Bosons with three-body repulsion on the two-sublattice square lattice at filling 2

Each site of the infinite two-sublattice square lattice (A and B sites alternate as on a chessboard) holds any number of bosons, n = b†b. An A site (1/2 of all) has 4 neighbours, and a B site has 4 neighbours.
H = −Σ_⟨ij⟩ K_ij + Σ u_i, with K_ij = b_i†b_j + h.c. and u = −2n(n − 1) + 4n(n − 1)(n − 2), to which B sites add 5n.
Bound e, the lowest energy per site at mean density ⟨n⟩ = 2.

Bounds and percentage ranges are rounded outwards (lower ends down, upper ends up). Gaps and other percentages come from the printed numbers.

Anderson's bound writes H as a sum of overlapping cluster Hamiltonians h, each at least its lowest level. A chemical potential handles the density: replacing u by v = u − 2n shifts e by −4. Each h conserves N = Σ n, so small N can be diagonalized (levels at or near the minimum are rounded down, to certified floors). For the tail of large N, h is bounded by a sum of one-site floors, since ±K_ij ≤ n_i + n_j.
A bond, from A to B, has h = −K₁₂ + ¼v₁ + ¼v₂. On |0, 4⟩, |1, 3⟩, |2, 2⟩, |3, 1⟩, |4, 0⟩ it is [21, −2, 0, 0, 0; −2, 19/4, −√6, 0, 0; 0, −√6, −3/2, −√6, 0; 0, 0, −√6, 9/4, −2; 0, 0, 0, −2, 16]. For N = 0…4 the lowest levels are 0, −1.054, −2.813, −3.258, −3.3643. For whole n the floor is n³ − 3.5n² + n ≥ 3n − 10.5 on A and n³ − 3.5n² + 2.25n ≥ 3n − 7.5 on B, so h ≥ 3N − 18, which is at least −3 from N = 5 on. So e ≥ 4 + 2 × (−3.3643) ≥ −2.729.

For the star of bonds around an A site, let h be 0.74u − 4.7n at the centre, plus the mean of 0.55u − 2.9n − 2.6K over its 4 neighbours. For N = 0…14 the lowest levels are 0, −5.038, −12.794, −13.786, −14.779, −15.643, −16.415, −17.066, −17.582, −17.9111, −17.908, −17.062, −15.453, −13.142, −9.991. For whole n the floor is 2.96n³ − 10.36n² + 0.1n ≥ 6n − 31.02 on the centre and 0.55n³ − 1.925n² + 0.6875n ≥ 6n − 18.4125 on each of 4 tips, so h ≥ 6N − 104.67, which is at least −14.67 from N = 15 on.
For the star of bonds around a B site, let h be 0.45u − 3.73n at the centre, plus the mean of 0.26u − 1.93n − 1.4K over its 4 neighbours. For N = 0…15 the lowest levels are 0, −1.841, −5.099, −6.061, −7.018, −7.91, −8.752, −9.531, −10.236, −10.838, −11.2552, −11.2551, −10.899, −10.198, −9.066, −6.735. For whole n the floor is 1.8n³ − 6.3n² + 1.62n ≥ 4n − 15.56 on the centre and 0.26n³ − 0.91n² − 0.1825n ≥ 4n − 14.65 on each of 4 tips, so h ≥ 4N − 74.16, which is at least −10.16 from N = 16 on.
The stars add up to H with u replaced by u − 6.63n, so e ≥ 13.26 + 1/2 × (−17.9111) + 1/2 × (−11.2552) ≥ −1.324.

Trial states bound e from above. The best Gutzwiller product of one-site states that was found has probabilities P(0), P(1), … ≈ 0.003, 0.089, 0.700, 0.205, 0.003, <0.001, … with |⟨b⟩| = 1.08 on A, and 0.016, 0.195, 0.681, 0.107, 0.001, <0.001, … with |⟨b⟩| = 1.06 on B. From its unrounded amplitudes, on-site energy 3.9827 and hopping −4.5745 give e ≤ −0.591. Products of clusters of 2 sites, holding 1/4 of the bonds, give −0.653. Those of 4 sites, holding 1/2 of the bonds, give −0.723.

In the table, a cluster's bonds first have equal weights within a class, each with its share of its ends. Then each u, n and bond gets its own weight. The chemical potential is optimized for every entry. Sectors up to the listed N are certified one by one, on symmetric states, which hold the lowest level by Perron–Frobenius. A double star is a bond and every bond that touches it. An asterisk means that the tail's floor is reached, so a higher N could do better. Gaps from the reweighted bounds to −0.723 are relative to T = 4.62, the size of the hopping energy in the cluster product.
clusters | sites | N ≤ | states in the largest sector | e ≥ (equal) | e ≥ (reweighted) | gap | seconds
bonds | 2 | 24 | 25 | −2.729 | −2.729 | 43% | 0.08
4-rings | 4 | 12 | 140 | −1.694 | −1.694 | 21% | 0.1
stars | 5, 5 | 18 | 515 | −1.413 | −1.322 | 13% | 1
two 4-rings on one bond | 6 | 17 | 13332 | −1.421 | −1.351 | 14% | 8
double stars | 8 | 22 | 89233 | −1.305* | −1.201* | 10% | 110

For the double stars, leaving the weights of n, of u or of the bonds unoptimized gives −1.250, −1.247 or −1.263. With all weights free, also making equivalent sites agree on every P(n) up to n = 5 gives −1.195. Thus −1.195 ≤ e ≤ −0.723, and the Gutzwiller bound is too high by 2.8% to 14% of T.

With the hopping scaled by s, using reweighted stars:
s | e ≥ | Gutzwiller e ≤ | its largest |⟨b⟩|
1/4 | 0.904 | 1.000 | 0
1/2 | 0.536 | 0.993 | 0.38
3/4 | −0.220 | 0.427 | 0.93
5/4 | −2.639 | −1.819 | 1.15
3/2 | −4.082 | −3.170 | 1.20
2 | −7.191 | −6.103 | 1.25
As e is concave in s, the true hopping energy at s = 1 is at least (−7.191 + 0.723)/1 = −6.468 and at most (−0.723 − 0.536)/0.5 = −2.518.